Partition function of an Ising spin glass on a 3×5 square grid

Spins σ = ±1 on sites a to o have H = −ΣJσσ′ over 22 bonds.
J = 1: ab, bg, cd, ch, de, di, ej, fg, fk, gl, hi, ij, in, kl, lm
J = −1: af, bc, gh, hm, jo, mn, no
Bound ln Z at kT = 2.

Bounds are rounded outwards (lower ones down, upper ones up), and the gaps between them come from the printed numbers.

As a trial state, keep only the tree af, bc, ch, di, ej, fk, gh, gl, hi, hm, ij, in, kl, no. Correlations multiply along it, with t = tanh(1/2) = 0.4621, so the other bonds' J⟨σσ⟩ are: ab via fklghc, −t⁷; bg via ch, t³; cd via hi, t³; de via ij, t³; fg via kl, t³; jo via in, t³; lm via gh, t³; mn via hi, t³. Gibbs–Bogoliubov adds (7t³ − t⁷)/T to 15 ln 2 + 14 ln cosh(1/2), so ln Z ≥ 12.421. Retuning the tree's correlations gives 12.790, with hi moving most, to 0.81.

If a random tree contains each bond with probability ρ, then H is the mean of tree models with couplings J/ρ, and convexity bounds ln Z from above. With the two trees
af, bc, cd, ch, de, di, ej, fk, gh, in, kl, lm, mn, no
ab, bg, ch, di, ej, fg, fk, gh, gl, hi, hm, ij, in, jo
equally likely, ln Z ≤ 15 ln 2 + 8 ln cosh(1) + 6 ln cosh(1/2) ≤ 14.589. Over all 30,305 spanning trees, ρ is the effective resistance: 177/319 on ch, hm; 311/551 on gh, hi; about 0.57 on bg, di, gl, in; 321/551 on fg, ij; about 0.67 on bc, cd, lm, mn; about 0.70 on ab, af, de, ej, fk, jo, kl, no. The unrounded values give 14.362.

Any n sites can hold Σρ ≤ n − 1, and within that limit the best ρ evens out |J|/ρ. The densest part is the whole graph, with Σ|J| = 22 for 14 tree bonds. So ln Z ≤ 15 ln 2 + 14 ln cosh(11/14) ≤ 14.336, whatever the signs.

Splitting Z by the relative signs of some spins merges them into one, which feels the sum of their fields. Each line bounds one branch's ln Z with its own best ρ, after any constant ΣJσσ′/T among the merged spins.
a = g: field 2b − h + l; 14 ln 2 + ln cosh(1) + 10 ln cosh(4/5) + 2 ln cosh(1/2) ≤ 13.2857
a = −g: field −2f + h − l; 14 ln 2 + ln cosh(1) + 11 ln cosh(17/22) + ln cosh(1/2) ≤ 13.2594
a = g = m: field 2b − 2h + 2l − n; 13 ln 2 + 4 ln cosh(1) + 6 ln cosh(5/6) + 2 ln cosh(1/2) ≤ 12.86544
a = g = −m: field 2b + n; 13 ln 2 + ln cosh(1) + 8 ln cosh(3/4) + 2 ln cosh(1/2) ≤ 11.75106
a = −g = m: field −2f − n; 13 ln 2 + ln cosh(1) + 7 ln cosh(5/7) + 4 ln cosh(1/2) ≤ 11.57694
a = −g = −m: field −2f + 2h − 2l + n; 13 ln 2 + 4 ln cosh(1) + 7 ln cosh(11/14) + ln cosh(1/2) ≤ 12.83543
a = g = m = i: field 2b + d − h + j + 2l; 12 ln 2 + 2 ln cosh(1) + 3 ln cosh(5/6) + 2 ln cosh(3/4) + 4 ln cosh(1/2) ≤ 11.1220
a = g = m = −i: field 2b − d − 3h − j + 2l − 2n; 12 ln 2 + ln cosh(3/2) + 5 ln cosh(1) + 3 ln cosh(5/6) + 2 ln cosh(1/2) ≤ 12.5220
a = g = −m = i: field 2b + d + h + j + 2n; 12 ln 2 + 2 ln cosh(1) + 6 ln cosh(5/6) + 2 ln cosh(1/2) ≤ 11.3048
a = g = −m = −i: field 2b − d − h − j; 12 ln 2 + ln cosh(1) + 3 ln cosh(5/6) + 2 ln cosh(3/4) + 4 ln cosh(1/2) ≤ 10.6882
a = −g = m = i: field d − 2f + h + j; 12 ln 2 + ln cosh(1) + 5 ln cosh(7/10) + 5 ln cosh(1/2) ≤ 10.4885
a = −g = m = −i: field −d − 2f − h − j − 2n; 12 ln 2 + 2 ln cosh(1) + 6 ln cosh(3/4) + 3 ln cosh(1/2) ≤ 11.0953
a = −g = −m = i: field d − 2f + 3h + j − 2l + 2n; 12 ln 2 + ln cosh(3/2) + 4 ln cosh(1) + 5 ln cosh(4/5) + ln cosh(1/2) ≤ 12.4823
a = −g = −m = −i: field −d − 2f + h − j − 2l; 12 ln 2 + 3 ln cosh(1) + 5 ln cosh(7/10) + 3 ln cosh(1/2) ≤ 11.1159
The table sums Z over these branches and those of further splits, giving each its own retuned tree for the lower bound. The spins are picked greedily for the upper bound, in an untimed search. Gaps are relative to ln Z − 15 ln 2, which by enumeration is 2.958.
spins merged | ln Z ≥ | ln Z ≤ | gap | time
ag | 12.763 | 13.966 | 41% | 0.1 s
agm | 13.034 | 13.811 | 26% | 0.2 s
agmi | 13.156 | 13.710 | 19% | 0.4 s
agmic | 13.246 | 13.520 | 9.3% | 0.5 s
agmico | 13.313 | 13.430 | 4.0% | 0.6 s
agmicoe | 13.338 | 13.385 | 1.6% | 0.6 s
agmicoek | 13.355 | 13.356 | 0.034% | 0.4 s

Of eight rings of 4 bonds, abgf is frustrated. Enumeration gives the levels −20 (×4), −18 (×6), −16 (×18), −14 (×92), … and ln Z = 13.355. Bethe's choice ρ = 1 gives 13.040, which the bounds already show to be too low. At other temperatures, without branching, ln Z is bounded as follows.
T | tree ≥ | exact | reweighted ≤
8 | 10.50 | 10.57 | 10.67
4 | 10.86 | 11.10 | 11.46
1 | 21.51 | 21.70 | 23.29
1/2 | 41.38 | 41.42 | 44.72